Five protons and five neutrons in the 0g9/2 shell with a quadrupole force: bounds on the lowest I = 0, T = 0 level

Five protons and five neutrons occupy one j = 9/2 orbit, a finite basis of 20 states. In MeV,
H = −n₀ − 0.88 n₁ − 0.65 n₂ − 0.35 n₃ − 0.02 n₄ + 0.29 n₅ + 0.48 n₆ + 0.48 n₇ + 0.18 n₈ − 0.55 n₉,
where n_J counts the pairs of angular momentum J = 0, …, 9 (isospin 1 for even J, 0 for odd). The pair energies are those of a pure quadrupole–quadrupole attraction, rounded. Bound E, the lowest of the two levels with total spin I = 0 and isospin T = 0.

Bounds are rounded outwards (lower ones down, upper ones up), and the certificate's collected terms down. Gaps and percentages come from the printed numbers.

⟨H⟩ depends only on the mean n_J ≥ 0, so minimizing it under any conditions that every state obeys bounds E from below. There are 10·9/2 = 45 pairs, so E ≥ 45·(−1) = −45. Written as a sum over pairs, T² fixes Y = n₀ + n₂ + n₄ + n₆ + n₈ at T(T + 1)/2 + 3·10·8/8 = 30. Likewise I² fixes X = 2 n₁ + 6 n₂ + 12 n₃ + 20 n₄ + 30 n₅ + 42 n₆ + 56 n₇ + 72 n₈ + 90 n₉ at I(I + 1) + 10·8·j(j + 1) = 1980. These sum rules give −27.93, at n₀ = 85/4, n₈ = 35/4 and n₉ = 15.

The square of the rank-k multipole operator (k = 2, …, 9) can't be negative. Recoupled into pairs, it is G_k = 10 + 2 Σ R_k(J) n_J ≥ 0, with R_k(J) = −10(−1)^J{9/2 9/2 J; 9/2 9/2 k} (a 6j symbol). The isovector one (k ≥ 1) is G′_k = 30 + 2 (Σ_(J even) − 3 Σ_(J odd)) R_k(J) n_J ≥ 0. The SO(5) quasi-spin Casimir gives n₀ = [(10 − v)(16 − v)/4 + t(t + 1)]/10 at seniority v and reduced isospin t. State counting allows (v, t) = (8, 1), so n₀ = 3/5.

Of these 19 inequalities the minimum violates ten. Each step imposes the violated one that raises the bound most. Only the closest runners-up are named, and bounds come from the unrounded minima.
1. G₉ = 10 − (92378 n₀ − 75582 n₁ + 50388 n₂ − 27132 n₃ + 11628 n₄ − 3876 n₅ + 969 n₆ − 171 n₇ + 19 n₈ − n₉)/46189 is −32.5 there. Imposing G₉ ≥ 0 gives E ≥ −19.07, at n₀ ≈ 11.51, n₁ ≈ 7.97, n₈ ≈ 18.49 and n₉ ≈ 7.03. In its place, G₃ (which was −32) would give −20.93, G′₃ (which was −48) would give −20.94 and G′₁ (which was −78) would give −21.82.
2. G′₉ = 30 − (92378 n₀ + 226746 n₁ + 50388 n₂ + 81396 n₃ + 11628 n₄ + 11628 n₅ + 969 n₆ + 513 n₇ + 19 n₈ + 3 n₉)/46189 is −32 there. Imposing G′₉ ≥ 0 gives E ≥ −15.35, at n₁ ≈ 3.06, n₂ ≈ 11.53, n₄ ≈ 9.62, n₈ ≈ 8.85 and n₉ ≈ 11.94. In its place, G′₂ (which was −19) would give −15.61, G₃ (which was −39) would give −15.86 and n₀ ≤ 3/5 would give −18.30.
3. G′₂ = 30 + (66 n₀ − 174 n₁ + 43 n₂ − 69 n₃ + n₄ + 57 n₅ − 32 n₆ + 96 n₇ − 12 n₈ − 108 n₉)/33 is −13.1 there. Imposing G′₂ ≥ 0 gives E ≥ −13.15, at n₁ ≈ 3.05, n₂ ≈ 11.98, n₄ ≈ 7.67, n₇ ≈ 2.12, n₈ ≈ 10.35 and n₉ ≈ 9.83. In its place, G′₁ (which was −35) would give −13.83.
4. G₃ = 10 − (6006 n₀ + 4550 n₁ + 2093 n₂ − 555 n₃ − 2429 n₄ − 2709 n₅ − 1120 n₆ + 1568 n₇ + 2940 n₈ − 1764 n₉)/3003 is −2.23 there. Imposing G₃ ≥ 0 gives E ≥ −12.80, at n₁ ≈ 2.83, n₂ ≈ 11.40, n₄ ≈ 8.77, n₇ ≈ 2.14, n₈ ≈ 9.84 and n₉ ≈ 10.03. In its place, n₀ ≥ 3/5 would give −12.88.
5. G′₁ = 30 − (198 n₀ − 570 n₁ + 174 n₂ − 450 n₃ + 118 n₄ − 234 n₅ + 30 n₆ + 78 n₇ − 90 n₈ + 486 n₉)/99 is −26 there. Imposing G′₁ ≥ 0 gives E ≥ −11.94, at n₁ ≈ 0.4875, n₂ ≈ 11.366, n₃ ≈ 5.067, n₄ ≈ 5.694, n₅ ≈ 0.7599, n₈ ≈ 12.940 and n₉ ≈ 8.685. In its place, n₀ ≥ 3/5 would give −12.58.
6. G₄ = 10 + (2574 n₀ + 1534 n₁ + 39 n₂ − 1041 n₃ − 1051 n₄ − 51 n₅ + 984 n₆ + 664 n₇ − 1116 n₈ + 324 n₉)/1287 is −6.89 there. Imposing G₄ ≥ 0 gives E ≥ −11.05, at n₀ ≈ 3.32, n₁ ≈ 1.54, n₂ ≈ 5.02, n₃ ≈ 2.96, n₄ ≈ 9.15, n₅ ≈ 1.95, n₈ ≈ 12.51 and n₉ ≈ 8.55. In its place, G′₃ (which was −3.9) would give −11.56.
7. Imposing n₀ ≤ 3/5 gives E ≥ −10.72, at n₀ = 3/5, n₁ ≈ 3.18, n₂ ≈ 8.92, n₄ ≈ 7.93, n₅ ≈ 3.40, n₆ ≈ 0.0702, n₈ ≈ 12.48 and n₉ ≈ 8.42.
8. G′₄ = 30 + (2574 n₀ − 4602 n₁ + 39 n₂ + 3123 n₃ − 1051 n₄ + 153 n₅ + 984 n₆ − 1992 n₇ − 1116 n₈ − 972 n₉)/1287 is −3.10 there. Imposing G′₄ ≥ 0 gives E ≥ −10.71, at n₀ = 3/5, n₁ ≈ 2.88, n₂ ≈ 9.15, n₃ ≈ 0.528, n₄ ≈ 7.42, n₅ ≈ 3.16, n₆ ≈ 0.432, n₈ ≈ 12.39 and n₉ ≈ 8.44. In its place, G₈ (which was −0.28) would give −10.72.
Now all 19 hold, and G₉ and G′₉ are no longer tight. For a certificate, subtract the conditions with rounded multipliers, collect terms, and give all 45 pairs the lowest coefficient:
H ≥ H − 0.078276 G′₂ − 0.42593 G₃ − 0.15754 G′₁ − 0.2087 G₄ − 0.15673 (3/5 − n₀) − 0.0060171 G′₄ − 0.71975 (Y − 30) − 0.012927 (X − 1980)
≥ 33.4926 − 0.9821 n₀ − 0.9821 n₁ − 0.9821 n₂ − 0.9821 n₃ − 0.9821 n₄ − 0.9821 n₅ − 0.9821 n₆ − 0.2235 n₇ − 0.9821 n₈ − 0.9821 n₉
≥ 33.4926 − 45·0.9821 ≥ −10.71.
Leaving out one group at a time, the linear program falls to −14.62 without the G′_k, to −12.58 without the odd-rank G_k, to −11.47 without the even-rank G_k and to −11.05 without seniority.

Trial states in this sector bound E from above. The best I = 0, T = 0 vector in 3,656 determinants (5 s), with n_J ≈ 0.60, 0.79, 5.13, 1.78, 6.91, 3.59, 8.11, 3.60, 9.25, 5.25, gives E ≤ 0.05. (A state of greatest G₂ does as well, to two decimals.) The best vector's excess of 10.76 MeV over −10.71 comes from the certificate's terms (multiplier times value in the unrounded state), led by 0.42593·8.35 for G₃ (33%), 0.7586·3.60 for n₇ (25%), 0.15754·9.98 for G′₁ (15%), 0.078276·18.5 for G′₂ (13%) and 0.2087·6.43 for G₄ (12%). The other 2% is rounding and smaller terms.

For O of the form a†a†a† (T1) or a†a†a (T2), the three-body terms of O†O + OO† ≥ 0 cancel, which leaves 49 matrix conditions on the n_J, of size ≤ 10. Step 8 violates 34, above all T2 at rank 3/2 and isospin 1/2. That one implies 34 n₀ + 9 n₁ − n₂ + 4 n₃ − 3 n₄ + 19 n₅ + 79 n₆ + 23 n₇ − 60 n₈ + 28 n₉ ≥ 0, where step 8 has −396, and this cut alone gives −9.35. With all 49, a minimum (uncertified) has n_J ≈ 0.60, 1.45, 7.45, 2.39, 6.18, 1.86, 5.50, 2.46, 10.28, 6.84.
conditions | E ≥ | gap | time
sum rules | −27.93 | 1563% | <1 ms
linear program | −10.71 | 601% | 2 ms
+ T1 | −6.51 | 366% | 30 ms
+ T2 | −5.23 | 295% | 80 ms
Gaps to the upper bound are shares of the 1.79 MeV of binding below 1.84, the mean energy of all T = 0 states. So −5.23 ≤ E ≤ 0.05 MeV, with the lower bound from the T2 row, whose own certificate isn't printed.

Nearby spins have these numbers of levels, two lower bounds and upper bound.
I | levels | linear program | + T1, T2 | E ≤
0 | 2 | −10.71 | −5.23 | 0.05
1 | 36 | −10.96 | −5.79 | −4.12
2 | 39 | −10.82 | −5.72 | −3.26
3 | 67 | −10.83 | −5.70 | −4.08
4 | 66 | −10.64 | −5.60 | −3.39
5 | 90 | −10.61 | −5.52 | −4.20
6 | 80 | −10.36 | −5.37 | −3.92
7 | 95 | −10.28 | −5.19 | −3.89
The lowest T = 0 level lies at or below −4.20. Run on all 25 possible spins, listed or not, the linear program leaves I ≤ 20 for it, the least bound among the rest being −3.71 at I = 21. Adding T1 and T2 leaves I ≤ 10, the least bound among the rest being −4.12 at I = 11.